Two-sided bounds on the π ionization energies of trans-urocanic acid

trans-Urocanic acid, C₆H₆N₂O₂, has the SMILES OC(=O)/C=C/c1c[nH]cn1, whose order numbers its heavy atoms. It is held planar, with these (y, z) in Å: O1 (1.07, 3.80), C2 (0.01, 2.95), O3 (−1.14, 3.36), C4 (0.44, 1.55), C5 (−0.48, 0.56), C6 (−0.18, −0.85), C7 (−1.09, −1.90), N8 (−0.33, −3.04), C9 (0.99, −2.66), N10 (1.11, −1.36), H on O1 (0.69, 4.70). The other hydrogens lie on the outer bisectors, with C–H = 1.09 Å and N–H = 1.01 Å. Ĥ is the Coulomb Hamiltonian of 8 of its 12 valence π electrons (64 electrons in all are frozen) in 8 orbitals: π₃² π₄² π₅² π₆² of Hartree–Fock (RHF) in 6-31G, and the 4 virtual π combinations closest to the STO-3G space. Its rounded integrals define a finite-basis problem, not the continuum one. Energies are in eV, with totals counted from E(RHF) = −489.098 Eh. The Fock levels are π₃ −12.94 (43% on O1), π₄ −12.17 (26% on N8), π₅ −10.66 (33% on N10), π₆ −8.52 (27% on C4), π₇ 3.93 (28% on C5), π₈ 6.64 (41% on C9), π₉ 8.12 (30% on C2) and π₁₀ 10.96 (27% on C5). Percentages are uncertified weights of orbitals on atoms and, below, of vectors in excitations i → a of the RHF determinant (only the largest are listed).

ψ is the lowest of 1764 ¹A′ states (in Cs). Bound the vertical ionization energies I₁ ≤ I₂ ≤ …, counted within each symmetry, to ²A″ states of C₆H₆N₂O₂⁺ in the same orbitals, with trial spaces of up to n + 1 holes and n particles (1h, 2h1p, …) and sharp floors under higher levels. Bounds are rounded outwards. Widths are taken from the printed bounds; other table entries, intermediate steps and diagnostics use unrounded values.

As exceptions, the intervals for I + ε and comparisons between bounds come from the printed numbers. In the tables, the Ritz value θ₁ is an upper bound, and so is rounded up.

A converged Temple bound fixes ψ's energy at −1.9931. Counted from there, Ritz values θ_j are upper bounds on I_j. Let W be the Gram matrix of their residuals, with W₁₁ = σ₁². Let β_m be level m + 1, rounded down after an untimed diagonalization and proved by a Cholesky factorization, so that I_(m+1) ≥ β_m. If θ_m < β_m, the eigenvalues of the m×m matrix θ_j δ_jk − W_jk/√((β_m − θ_j)(β_m − θ_k)) are lower bounds on I₁ to I_m (Lehmann; Temple for m = 1).

²A″ has 2352 states, beginning with 90% π₆ hole, 83% π₅ hole, 78% π₄ hole and 74% π₃ hole, and β₁ = 10.42, β₂ = 11.72 and β₃ = 12.29. The bare π₆ hole has θ = 8.517 + 1.993, and 18% of its variance is from 2h1p terms; its largest part is 7.7% π₅² π₆ → π₈². At 3h2p, θ₁ = 8.684, θ₂ = 10.570, W₁₁ = 3.934, W₂₂ = 5.066 and |W₁₂| = 0.1433. Temple gives I₁ ≥ 8.684 − 3.934/(10.42 − 8.684) ≈ 6.41. For m = 2 the diagonal is 8.684 − 3.934/3.036 = 7.39 and 10.570 − 5.066/1.150 = 6.16, and the coupling 0.1433/√(3.036×1.150) = 0.0767, so I₁ ≥ 6.15 and I₂ ≥ 7.39.
space | size | ms | θ₁ | σ₁ | I₁ ≥ (m = 1) | I₁ ≥ (m = 2) | I₁ ≥ (m = 3) | I₂ without β₁ | I₃ without β₂
1h | 4 | 10 | 10.51 | 6.26 | – | – | – | ≤ 12.66 | ≤ 14.16
2h1p | 68 | 7 | 9.93 | 5.65 | −55.20 | – | – | ≤ 11.87 | ≤ 13.28
3h2p | 412 | 16 | 8.69 | 1.98 | 6.41 | 6.15 | −3.94 | [7.55, 10.58] | [7.67, 11.92]
4h3p | 1176 | 160 | 8.63 | 1.43 | 7.48 | 7.94 | 6.63 | [8.70, 10.48] | [9.31, 11.79]
5h4p | 1940 | 710 | 8.584 | 0.281 | 8.540 | 8.558 | 8.561 | [10.359, 10.423] | [11.45, 11.74]
6h5p | 2284 | 1300 | 8.5823 | 0.161 | 8.5682 | 8.5740 | 8.5752 | [10.405, 10.422] | [11.665, 11.731]
At 6h5p, m = 3 is 2.0 times as tight as Temple. At 3h2p, m = 3 is 5.5 times looser than Temple.

The best bounds, including those from β, compare with Koopmans' theorem (ε is the Fock level, as rounded) as follows, for the distinct tabulated levels enclosed to within 2 eV:
state | largest part | I | width/I | Koopmans' −ε | I + ε
1 ²A″ | 90% π₆ hole | [8.5752, 8.5823] | 0.083% | 8.52 | [0.0552, 0.0623]
2 ²A″ | 83% π₅ hole | [10.42, 10.422] | 0.019% | 10.66 | [−0.240, −0.238]
3 ²A″ | 78% π₄ hole | [11.72, 11.731] | 0.094% | 12.17 | [−0.450, −0.439]